Three strictly correlated electrons in a dot of 14 squares

In the continuous plane, the density ρ is constant on unit squares, listed with their lowest corners: A (3,0) 0.05, B (2,1) 0.05, C (3,1) 0.05, D (4,1) 0.05, E (2,2) 0.1, F (3,2) 0.1, G (1,3) 0.2, H (2,3) 0.2, J (0,4) 0.35, K (1,4) 0.3, L (2,4) 0.25, M (3,4) 0.25, P (2,5) 0.4, Q (2,6) 0.65. Pairs at distance d repel with w = 1/d. V is the least mean repulsion of any plan, a joint distribution of the 3 positions with density ρ.

Bounds on V are rounded outwards (lower ones down, upper ones up). Gaps come from the printed numbers.

With ∫rρ = (6.85, 13.75) and ∫r²ρ = 87.900, the mean d² of a pair is at most (87.900 − 235.985/3) ≈ 9.238, which would need a fixed centre of mass. As w is falling and convex in d², V ≥ 0.987.

A plan on cell centres becomes a continuous one, with the same distances, when all particles slide together across their cells. This one gives V ≤ 1.262:
probability | cells | d² | repulsion, rounded
0.05 | AGP | 13, 26, 5 | 0.2774 + 0.1961 + 0.4472 = 0.9207
0.05 | BLQ | 9, 25, 4 | 0.3333 + 0.2000 + 0.5000 = 1.0333
0.05 | CLQ | 10, 26, 4 | 0.3162 + 0.1961 + 0.5000 = 1.0123
0.05 | DGP | 13, 20, 5 | 0.2774 + 0.2236 + 0.4472 = 0.9482
0.05 | EJP | 8, 9, 5 | 0.3536 + 0.3333 + 0.4472 = 1.1341
0.05 | ELQ | 4, 16, 4 | 0.5000 + 0.2500 + 0.5000 = 1.2500
0.1 | FKQ | 8, 17, 5 | 0.3536 + 0.2425 + 0.4472 = 1.0433
0.05 | GMQ | 5, 10, 5 | 0.4472 + 0.3162 + 0.4472 = 1.2106
0.05 | GPQ | 5, 10, 1 | 0.4472 + 0.3162 + 1.0000 = 1.7634
0.2 | HJP | 5, 4, 5 | 0.4472 + 0.5000 + 0.4472 = 1.3944
0.1 | JLQ | 4, 8, 4 | 0.5000 + 0.3536 + 0.5000 = 1.3536
0.2 | KMQ | 4, 5, 5 | 0.5000 + 0.4472 + 0.4472 = 1.3944

For a lower bound, take any plan and round each coordinate up or down at random, independently and without bias, to a mesh of spacing h. That adds a variance of h²/6 on average, so if w″ ≤ κ the repulsion rises by at most κh²/6 for each pair and axis, or κh² in all. Lowering 1/d to (3c² − d²)/(2c³) for d < c makes κ = 2/c³. Whatever the plan, each cell's weight goes equally to its corners, giving node occupations m. So for any potential u on the nodes, the rounded plan costs at least the mesh bound, Σmu + min(repulsion − Σu), minimized over all their configurations. For h = 1 and c = 2.5, with an optimal u rounded:
y = 0, x = 3, 4: m = 0.0125, 0.0125; u = 0.021, 0
y = 1, x = 2, 3, 4, 5: m = 0.0125, 0.0375, 0.0375, 0.0125; u = 0.115, 0.114, 0.076, 0.029
y = 2, x = 2, 3, 4, 5: m = 0.0375, 0.075, 0.05, 0.0125; u = 0.239, 0.227, 0.176, 0.1
y = 3, x = 1, 2, 3, 4: m = 0.05, 0.125, 0.1, 0.025; u = 0.342, 0.446, 0.387, 0.289
y = 4, x = 0, 1, 2, 3, 4: m = 0.0875, 0.2125, 0.2375, 0.175, 0.0625; u = 0.32, 0.499, 0.607, 0.564, 0.387
y = 5, x = 0, 1, 2, 3, 4: m = 0.0875, 0.1625, 0.2375, 0.225, 0.0625; u = 0.342, 0.542, 0.652, 0.622, 0.44
y = 6, x = 2, 3: m = 0.2625, 0.2625; u = 0.573, 0.531
y = 7, x = 2, 3: m = 0.1625, 0.1625; u = 0.373, 0.35
Rounded down, Σmu is 1.4126 and the minimum is −0.3332, with particles at (3, 3), (1, 5) and (3, 6).

Finer meshes, with upper bounds from sliding plans across cells of side h (the best of which stands for V in gap/V), give
h | nodes | c | mesh bound | κh², rounded up | V ≥ | V ≤ | gap/V | time
1 | 28 | 2.5 | 1.079 | 0.128 | 0.951 | 1.262 | 26% | 0.03 s
1/2 | 83 | 2.2 | 1.139 | 0.047 | 1.092 | 1.198 | 9.0% | 0.09 s
1/3 | 166 | 2.1 | 1.154 | 0.024 | 1.130 | 1.186 | 4.7% | 0.5 s
1/4 | 277 | 2.1 | 1.156 | 0.014 | 1.142 | 1.183 | 3.5% | 2 s

Averages over the finest plan (uncertified):
one electron in | the others' centre | nearest neighbour
A, around (3.5, 0.5) | (2.2, 5.1) | 3.9
B, around (2.5, 1.5) | (2.3, 5.4) | 3.2
C, around (3.5, 1.5) | (2.1, 5.1) | 3.6
D, around (4.5, 1.5) | (2.1, 4.9) | 3.8
E, around (2.5, 2.5) | (2.3, 5.7) | 2.4
F, around (3.5, 2.5) | (1.9, 5.1) | 2.9
G, around (1.5, 3.5) | (2.8, 5.4) | 2.2
H, around (2.5, 3.5) | (1.8, 5.2) | 2.1
J, around (0.5, 4.5) | (2.7, 4.8) | 2.3
K, around (1.5, 4.5) | (3.0, 4.4) | 2.0
L, around (2.5, 4.5) | (2.0, 4.8) | 2.1
M, around (3.5, 4.5) | (1.7, 5.1) | 2.1
P, around (2.5, 5.5) | (2.2, 3.8) | 2.0
Q, around (2.5, 6.5) | (2.2, 3.9) | 2.1